The transverse-field Ising model on a polyhedron of 16 triangles and 2 quadrilaterals, at Γ = 1

With Pauli matrices on 12 sites, H = C − Γ Σ Xᵢ and C = Σ J ZᵢZⱼ over 28 bonds:
J = 1 on the path 1–2–…–12, 1–4, 1–7, 2–5, 2–6, 2–7, 3–5, 4–7, 4–8, 5–8, 5–11, 6–9, 6–10, 6–11, 7–9, 8–11, 8–12, 9–12
Bound the lowest energy E₀.

Bounds are rounded outwards (lower ones down, upper ones up), and the values g(b) are rounded down before they are summed. Errors come from the printed bounds.

C is least, −12, in 18 configurations, such as {2,4,9,11} down, which frustrates 1–7, 3–5, 5–6, 5–8, 6–7, 6–10, 7–8, 8–12. So −12 − 12×1 = −24 ≤ E₀ ≤ −12. Give each site half of its bonds' energy, of size at most ½Σ|J|. Xᵢ anticommutes with that, so E₀ ≥ −4×√(1² + 1.5²) − 4×√(1² + 2.5²) − 4×√(1² + 3²) ≥ −30.631. That ignores frustration. Sharing out only 0.2C, and bounding the rest by C's minimum, E₀ ≥ −0.8×12 − 4×√(1² + 0.3²) − 4×√(1² + 0.5²) − 4×√(1² + 0.6²) ≥ −22.914.

No off-diagonal element is positive, so E₀ ≥ min Hψ/ψ over configurations, for any ψ > 0 (Barta). Take ψ = r^(C/2) with r = 0.753. If flipping site i raises C by 2bᵢ, then Hψ/ψ = Σ g(bᵢ) with g(b) = −b/2 − 0.753ᵇ, which is at least −3.183 at b = 6, −2.743 at 5, −2.322 at 4, −1.927 at 3, −1.568 at 2, −1.253 at 1, −1 at 0, −0.829 at −1, −0.764 at −2, −0.843 at −3, −1.111 at −4, −1.631 at −5, −2.486 at −6. The worst configuration at each value of C:
C | configurations | down spins of the worst | Hψ/ψ
−12 | 18 | {2,4,9,11} | 4g(5) + 4g(1) + 4g(0) ≥ −19.984
−10 | 72 | {1,3,5,6,7,8,10} | 2g(5) + 2g(3) + g(2) + 3g(1) + 3g(0) + g(−1) ≥ −18.496
−8 | 200 | {1,3,6,8} | 2g(6) + 2g(3) + 2g(1) + 2g(0) + 4g(−1) ≥ −18.042
−6 | 392 | {1,3,5,7,10} | 2g(4) + 3g(3) + 2g(1) + g(0) + 2g(−1) + g(−2) + g(−3) ≥ −17.196
−4 | 560 | {2,4,5,6,7,9,11} | g(4) + 3g(3) + 4g(1) + g(−1) + 2g(−2) + g(−4) ≥ −16.583
−2 | 656 | {2,4,9} | 3g(5) + 2g(1) + g(0) + 2g(−1) + 3g(−2) + g(−5) ≥ −17.316
0 | 596 | {2,4,6} | g(5) + g(4) + g(3) + 2g(1) + 2g(0) + g(−1) + 3g(−3) + g(−4) ≥ −15.967
2 | 504 | {1,3,6,10} | g(4) + 2g(3) + 2g(1) + 3g(−1) + 2g(−2) + g(−3) + g(−6) ≥ −16.026
4 | 462 | {1,3,6} | g(6) + 2g(3) + g(1) + 2g(−1) + 2g(−2) + 3g(−3) + g(−6) ≥ −16.491
6 | 272 | {1,3,9} | g(5) + 2g(3) + 4g(−1) + g(−2) + 3g(−4) + g(−5) ≥ −15.641
8 | 128 | {2,4} | 2g(5) + 2g(1) + 2g(−2) + 2g(−3) + 2g(−4) + 2g(−5) ≥ −16.69
10 | 120 | {1,3,10} | 3g(3) + 2g(−1) + 3g(−3) + 3g(−4) + g(−6) ≥ −15.787
12 | 46 | {1,9} | g(5) + g(3) + 2g(−1) + g(−2) + 3g(−3) + 2g(−4) + g(−5) + g(−6) ≥ −15.96
14 | 16 | {3,5} | g(4) + g(1) + 2g(−1) + 4g(−3) + 2g(−4) + g(−5) + g(−6) ≥ −14.944
16 | 36 | {1,3} | 2g(3) + 2g(−1) + 2g(−3) + 2g(−4) + 2g(−5) + 2g(−6) ≥ −17.654
18 | 8 | {2} | g(5) + 2g(−1) + 2g(−3) + 3g(−4) + 3g(−5) + g(−6) ≥ −16.799
22 | 8 | {1} | g(3) + 5g(−3) + g(−4) + 2g(−5) + 3g(−6) ≥ −17.973
28 | 2 | {} | 4g(−3) + 4g(−5) + 4g(−6) ≥ −19.84
So Barta's bound is E₀ ≥ −19.984.

The eigenvector certifies −17.09384 ≤ E₀ ≤ −17.09383. It has mean X ≈ 0.65, and weight ≈ 0.40 on the 18 minima of C. Optimized Barta and Rayleigh bounds, with sizes counted after symmetry, and errors from that upper end relative to the 5.09383 that it gains below −12:
  log ψ ∝ C (1 parameter): −19.976 (57%) and −16.616 (9.4%)
  a weight per bond (5 parameters): −18.958 (37%) and −16.757 (6.6%)
  + ZᵢZⱼ at distance 2 (13 parameters, 0.1 s): −17.672 (11%) and −17.041 (1.0%)
  + all ZᵢZⱼ (15 parameters): −17.597 (9.9%) and −17.052 (0.82%)
  + any function of each bᵢ (23 parameters, 0.1 s): −17.319 (4.4%) and −17.075 (0.37%)
Minimizing ⟨H⟩ subject only to ⟨O†O⟩ ≥ 0 needs no enumeration. It gives −18.275 (23%; 48 moments) with O spanned by 1 and single Paulis, −18.127 (20%; 125 moments) with bond ZZ too and −17.188 (1.8%; 943 moments, 2 s) with all bond strings.

The two simple lower bounds at other fields, each retuned, with wC shared out among the sites and the rest bounded by C's minimum:
Γ | w | anticommutation ≥ | r | Barta ≥ | E₀ ≤
0.25 | 0.05 | −14.73 | 0.593 | −13.67 | −12.78
3 | 0.6 | −44.74 | 0.8736 | −40.59 | −37.94
10 | 1 | −123.44 | 0.954 | −121.77 | −120.65